Quantum Max Cut on a graph with 7 vertices and 16 edges

On 7 qubits, hᵢⱼ = (1 − SWAPᵢⱼ)/2 projects on a singlet. Bound the top eigenvalue λ of Σ hᵢⱼ over the 16 edges 1–2, 1–3, 1–6, 1–7, 2–3, 2–4, 2–5, 3–4, 3–5, 3–7, 4–5, 4–6, 4–7, 5–6, 5–7, 6–7.

Bounds are rounded outwards (lower ones down, upper ones up). Percentages come from the printed bounds, and the share of λ that the matching achieves is rounded down.

Any state's score bounds λ from below. A maximum cut, {1,4,5} | {2,3,6,7}, misses 2–3, 3–7, 4–5, 6–7, and scores 12/2 as a product state. Singlets on the matching 1–7, 2–5, 3–4 leave 1/4 on the other edges, and score 3 + 13/4 = 6.25.

From above, a star of d edges has Σh ≤ (d+1)/2, so the positive parts of 2⟨h⟩ − 1 form a fractional matching. Its dual, yᵢ + yⱼ ≥ 1 with y = 1/2 on every vertex, gives λ ≤ (16 + 3.5)/2 = 9.75.

Squares of Hermitian operators are nonnegative, and expand by h² = h and {hᵢⱼ, hᵢₖ} = (hᵢⱼ + hᵢₖ − hⱼₖ)/2. Images are under the 4 symmetries generated by (4 5) and (2 6)(3 7).
  (7 − 3(h₁₂ + h₁₃ + h₁₆ + h₁₇))² = 49 − 19.5(h₁₂ + h₁₃ + h₁₆ + h₁₇) − 4.5(h₂₃ + h₂₆ + h₂₇ + h₃₆ + h₃₇ + h₆₇), weight 8
  (9 − 4(h₁₂ + h₂₃ + h₂₄ + h₂₅))² = 81 − 32(h₁₂ + h₂₃ + h₂₄ + h₂₅) − 8(h₁₃ + h₁₄ + h₁₅ + h₃₄ + h₃₅ + h₄₅), weight 3, 2 images
  (5 − 2(h₁₃ + h₂₃ + h₃₄ + h₃₅) − 3h₃₇)² = 25 − 7(h₁₃ + h₂₃ + h₃₄ + h₃₅) − 9h₃₇ − 2(h₁₂ + h₁₄ + h₁₅ + h₂₄ + h₂₅ + h₄₅) − 3(h₁₇ + h₂₇ + h₄₇ + h₅₇), weight 9, 2 images
  (7 − 3(h₂₄ + h₃₄ + h₄₆ + h₄₇) − 4h₄₅)² = 49 − 13.5(h₂₄ + h₃₄ + h₄₆ + h₄₇) − 16h₄₅ − 4.5(h₂₃ + h₂₆ + h₂₇ + h₃₆ + h₃₇ + h₆₇) − 6(h₂₅ + h₃₅ + h₅₆ + h₅₇), weight 8, 2 images
The weighted sum is ≥ 0, with constant 8×49 + 2×3×81 + 2×9×25 + 2×8×49 = 2112. Dropping non-edges, each coefficient of −h should reach 270:
  1–2, 1–6: 8×19.5 + 3×32 + 9×2 = 270
  1–3, 1–7: 8×19.5 + 3×8 + 9×7 + 9×3 = 270
  2–3, 6–7: 3×8×4.5 + 3×32 + 9×7 = 267, short by 3 each
  2–4, 2–5, 4–6, 5–6: 3×32 + 9×2 + 8×13.5 + 8×6 = 270
  3–4, 3–5, 4–7, 5–7: 3×8 + 9×7 + 9×3 + 8×13.5 + 8×6 = 270
  3–7: 3×8×4.5 + 2×9×9 = 270
  4–5: 2×3×8 + 2×9×2 + 2×8×16 = 340
Since h ≤ 1, λ ≤ (2112 + 6)/270 < 7.8445.

Diagonalization certifies 7.49999 ≤ λ ≤ 7.50001. Measured from the lower end, the stars are 30% off and these squares 4.6%. At level k of a hierarchy, a semidefinite program finds the best sum of squares of degree-k polynomials in Paulis or swaps:
  Pauli level 1 (10 moments): λ ≤ 10.0625, 34% off
  swap level 1 (47 moments): λ ≤ 7.5894, 1.2% off
  Pauli level 2 (47 moments): λ ≤ 7.5606, 0.81% off
  swap level 2 (81 moments, 0.3 s): λ ≤ 7.50001, <0.001% off

Uncertified ⟨h⟩ at swap level 1 (in brackets, the top eigenstate), for one edge of each symmetry class: 0.64 (0.62) on 1–2, 0.53 (0.62) on 1–3, 0.15 (0.00) on 2–3, 0.63 (0.62) on 2–4, 0.54 (0.62) on 3–4, 0.26 (0.00) on 3–7, 0.03 (0.00) on 4–5. The relaxation puts 7.708 on the 21 pairs within {1…7}, where a total spin ≥ 1/2 allows (7 − 1)(7 + 3)/8 = 7.5. That constraint alone gives 7.50001, closing over 99% of the gap.

Total spin 7/2 scores 0. For each lower total spin S, the top eigenvalue, and its bound from swap level 1 with ⟨hS²⟩ = S(S+1)⟨h⟩ imposed:
  S = 5/2, irrep [6,1], dimension 7 − 1 = 6: 3.5; bound 3.501
  S = 3/2, irrep [5,2], dimension 21 − 7 = 14: 6; bound 6.001
  S = 1/2, irrep [4,3], dimension 35 − 21 = 14: 7.5; bound 7.501
Only S = 1/2 has a bound reaching λ.

By the printed squares alone, the matching achieves 6.25/7.8445 ≥ 79.6% of λ.